Bounds on the lowest ²Eu and ⁴A₂g levels of HeH₄³⁺ (centred square, R = 2 bohr)

Three electrons move in the continuum around fixed nuclei: H(1), H(2), H(3) and H(4) go round a square, at a distance R from He at its centre, where R = 2. In atomic units Ĥ = h₁ + h₂ + h₃ + 1/r₁₂ + 1/r₁₃ + 1/r₂₃, with h = −∇²/2 − 2/r_He − 1/r_H(1) − 1/r_H(2) − 1/r_H(3) − 1/r_H(4). Energies omit the nuclear repulsion, 4·2/2 + 4·1/2.828 + 2·1/4 ≈ 5.914. The point group is D4h, with He at (0, 0, 0) and H(1) at (2.00, 0, 0) and the others placed by symmetry. In each of the sectors ²Eu (transforming like x) and ⁴A₂g (transforming like xy(x² − y²)), the levels are E₀ ≤ E₁ ≤ …, with each multiplet counted once. Enclose E₀.

Bounds are rounded outwards (lower ones and ρ down, upper ones up). Percentage gaps come from the printed numbers.

The simplest bound unites the centres. With the hydrogen-like g_A = −∇²/2 − 6/r_A, h = (1/3)g_He + (1/6)g_H(1) + (1/6)g_H(2) + (1/6)g_H(3) + (1/6)g_H(4), so dropping the repulsion and filling each g's shells gives at least −40.5 for doublets (1s² 2s) and −27 for quartets (1s 2s 2p). The states of h below −0.84 are counted by the eigenvalues above 1 of its Birman–Schwinger kernel. Expanding that in 1925 Sturmians, with a bound on the rest, shows that eigenvalue number 29 is at most 0.986, so there are only 28: 5×a₁g + 5×eu + 3×a₂u + 2×b₁g + 2×b₂g + 2×eg + b₂u + b₁u. Gaussian orbitals |i⟩ approximate those, and a₂u + 2×a₁g + eu + b₂g + eg more allow for correlation. Bounds on their residuals prove h ≥ Σ eᵢ|i⟩⟨i| − 0.84(1 − P), where P projects on all 36. These are the main ones used below, with their radius about the centre of charge, their mean inverse distance from each kind of centre (which shows where they sit) and their e:

orbital | √⟨r²⟩ | ⟨1/r_He⟩ | ⟨1/r_H(1)⟩ | e
1a₁g | 0.867 | 2.00 | 0.50 | −4.008
1eu | 1.91 | 0.64 | 0.56 | −2.512
2a₁g | 2.16 | 0.78 | 0.54 | −2.317
1a₂u | 1.86 | 0.69 | 0.42 | −2.100
1b₁g | 2.3 | 0.49 | 0.60 | −2.074
1b₂g | 2.6 | 0.46 | 0.42 | −1.619
2eu | 3.0 | 0.52 | 0.41 | −1.409
3eu | 3.2 | 0.36 | 0.40 | −1.258
4eu | 3.7 | 0.32 | 0.30 | −1.022

Without repulsion a configuration has its bare energy, the sum of its e. Bazley's projection restores part of the repulsion: by Cauchy–Schwarz, 1/r₁₂ is at least the operator that is (Q r₁₂ Q)⁻¹ on a set Q of orbital pairs and 0 elsewhere. One use of it is to split Ĥ into pairs, as half the sum of hᵢ + hⱼ + 2/rᵢⱼ. Each term is then above −5.519 (³Eu) as a triplet and −6.141 (¹A₁g) as a singlet. That gives (3/4)(−5.519 − 6.141) ≥ −8.745 for doublets, which have on average 3/2 pairs of each kind, and (3/2)(−5.519) ≥ −8.279 for quartets, whose three pairs are all triplets. With the three projected repulsions kept together, a state with an electron outside P is only known to lie above the other two electrons' bound plus that electron's −0.84. That is a ceiling on the bounds, at −6.989 − 0.84 = −7.829 for doublets and −6.001 − 0.84 = −6.841 for quartets. With all pairs in Q, the sectors with the lowest bounds are:

sector | lowest configuration | bare | configurations | E₀ ≥
²Eu | (1a₁g)² 1eu | −4.008 − 4.008 − 2.512 = −10.528 | 2014 | −8.488
²A₁g | (1a₁g)² 2a₁g | −4.008 − 4.008 − 2.317 = −10.333 | 1125 | −8.325
²B₁g | (1a₁g)² 1b₁g | −4.008 − 4.008 − 2.074 = −10.090 | 972 | −8.191
²A₂u | (1a₁g)² 1a₂u | −4.008 − 4.008 − 2.100 = −10.116 | 1048 | −8.064
²B₂g | (1a₁g)² 1b₂g | −4.008 − 4.008 − 1.619 = −9.635 | 1037 | ceiling
⁴A₂g | 1a₁g (1eu)² | −4.008 − 2.512 − 2.512 = −9.032 | 456 | −7.609
⁴Eu | 1a₁g 1eu 2a₁g | −4.008 − 2.512 − 2.317 = −8.837 | 902 | −7.508
⁴Eg | 1a₁g 1eu 1a₂u | −4.008 − 2.512 − 2.100 = −8.620 | 883 | −7.179
⁴B₁g | 1a₁g 2a₁g 1b₁g | −4.008 − 2.317 − 2.074 = −8.399 | 442 | −7.138
⁴A₂u | 1a₁g 2a₁g 1a₂u | −4.008 − 2.317 − 2.100 = −8.425 | 463 | −7.048

The next bare energies in ²Eu are (1a₁g)² 2eu at −9.425, (1a₁g)² 3eu at −9.274 and (1a₁g)² 4eu at −9.038. The next bare energies in ⁴A₂g are 1a₁g 1eu 2eu at −7.929, 1a₁g 1eu 3eu at −7.778 and 1a₁g 1b₁g 1b₂g at −7.701. With Q limited to pairs of the lowest orbitals (18 s in all), the ceiling and the first two levels' bounds are:

orbitals | ²Eu ceiling | E₀ ≥ | E₁ ≥ | ⁴A₂g ceiling | E₀ ≥ | E₁ ≥
3 | −7.937 | −8.616 | −8.507 | −7.166 | −7.703 | −7.680
4 | −7.900 | −8.588 | −8.470 | −6.949 | −7.703 | −7.669
5 | −7.897 | −8.585 | −8.467 | −6.923 | −7.703 | −7.669
7 | −7.897 | −8.576 | −8.467 | −6.868 | −7.654 | −7.438
12 | −7.888 | −8.554 | −8.307 | −6.852 | −7.631 | −7.271
17 | −7.879 | −8.545 | −8.062 | −6.851 | −7.628 | −7.034
28 | −7.875 | −8.536 | ceiling | −6.847 | −7.621 | ceiling
31 | −7.838 | −8.503 | ceiling | −6.845 | −7.619 | ceiling
36 | −7.829 | −8.488 | ceiling | −6.841 | −7.609 | ceiling

For a normalized ψ of K symmetrized correlated Gaussians, λ = ⟨Ĥ⟩ is an upper bound and r = (Ĥ − λ)ψ is the residual. If λ < ρ ≤ E₁, then (Ĥ − E₀)(Ĥ − ρ) ≥ 0, which gives Temple's E₀ ≥ λ − ‖r‖²/(ρ − λ). Even with half its kinetic energy, h is certified to stay above −6.8. So with T the electrons' kinetic energy and any s > 0, Ĥ + c ≥ (T + s)/2 for c = 20.4 + s/2. Dividing the product by Ĥ + c discounts the residual's short wavelengths, and gives the weighted bound E₀ ≥ λ − μ(ρ + c)/(ρ − λ) for a certified μ ≥ 2⟨r|(T + s)⁻¹|r⟩. Both norms are rounded up far enough to cover the rounding of λ.

²Eu has ρ = −7.829, s = 5 and c = 22.9:

K | λ | ‖r‖² | μ | Temple's bound | weighted bound | seconds
2 | −8.218 | 6.82 | 0.217 | −25.8 | −16.626 | 0.1
4 | −8.313 | 5.02 | 0.107 | −18.7 | −11.645 | 0.3
8 | −8.351 | 3.98 | 0.0627 | −15.98 | −10.162 | 0.7
16 | −8.380 | 2.60 | 0.0252 | −13.10 | −9.070 | 2.0
32 | −8.392 | 1.65 | 0.00911 | −11.33 | −8.636 | 6.9
64 | −8.3961 | 0.932 | 0.00269 | −10.04 | −8.4676 | 28
128 | −8.3972 | 0.437 | 0.000745 | −9.167 | −8.4170 | 110

In the last row ρ − λ = 0.5682, so the weighted bound subtracts 0.000745·15.071/0.5682 ≤ 0.0198.

⁴A₂g has ρ = −6.841, s = 5 and c = 22.9:

K | λ | ‖r‖² | μ | Temple's bound | weighted bound | seconds
2 | −7.431 | 4.85 | 0.187 | −15.66 | −12.521 | 0.2
4 | −7.527 | 3.47 | 0.0673 | −12.59 | −9.103 | 0.5
8 | −7.562 | 2.23 | 0.0239 | −10.66 | −8.095 | 1.4
16 | −7.573 | 1.26 | 0.00858 | −9.30 | −7.762 | 4.2
32 | −7.5772 | 0.803 | 0.00268 | −8.67 | −7.6357 | 14
64 | −7.5783 | 0.430 | 0.000614 | −8.162 | −7.5917 | 56
128 | −7.57854 | 0.181 | 0.000158 | −7.824 | −7.58199 | 210

In the last row ρ − λ = 0.73754, so the weighted bound subtracts 0.000158·16.059/0.73754 ≤ 0.00345.

Here are the lower bounds together. In brackets is each one's gap to the best upper bound, relative to the ionization energy (the ion's ground energy, from a separate trial function, less this level's upper bound: −6.915 + 8.397 = 1.482 for ²Eu) and the mean electron repulsion (1.344 for ⁴A₂g).

method | ²Eu | ⁴A₂g
united centres | −40.5 (2166%) | −27 (1445%)
bare | −10.528 (144%) | −9.032 (108%)
pairs | −8.745 (23%) | −8.279 (52%)
Bazley, 36 orbitals | −8.488 (6.1%) | −7.609 (2.3%)
Temple | −9.167 (52%) | −7.824 (18%)
weighted | −8.4170 (1.3%) | −7.58199 (0.26%)
E₀ ∈ | [−8.4170, −8.3972] | [−7.58199, −7.57854]

⁴A₂g − ²Eu is in [0.81521, 0.83846], and the first row whose bound on ⁴A₂g proves that order is "pairs". Adding at least 5.914 for the centres puts ²Eu above −2.503, at least 0.844 above separated ground-state He + H + H⁺ + H⁺ + H⁺ (at most −(2 − 5/16)² − 1/2 ≤ −3.347, by a screened 1s² trial function). Adding at least 5.914 for the centres puts ⁴A₂g above −1.668, at least 1.332 above separated ground-state He⁺ + H + H + H⁺ + H⁺ (−2 − 1/2 − 1/2 = −3). The lowest doublet is ²Eu, as the same methods give ²A₁g ≥ −8.325, ²B₁g ≥ −8.191, ²A₂u ≥ −8.064 and at least −7.829 in every other sector. The lowest quartet is ⁴A₂g, as the same methods give ⁴Eu ≥ −7.508, ⁴Eg ≥ −7.179, ⁴B₁g ≥ −7.138 and at least −7.048 in every other sector. The last trial functions have these means, which are not bounds (Σ runs over the electrons or their pairs, and equivalent centres are averaged):

state | kinetic energy | r₁₂ | Σ1/rᵢⱼ | Σ1/r_He | Σ1/r_H(1)
²Eu | 3.598 | 2.15 | 1.847 | 3.807 | 1.557
⁴A₂g | 3.430 | 2.56 | 1.344 | 2.976 | 1.600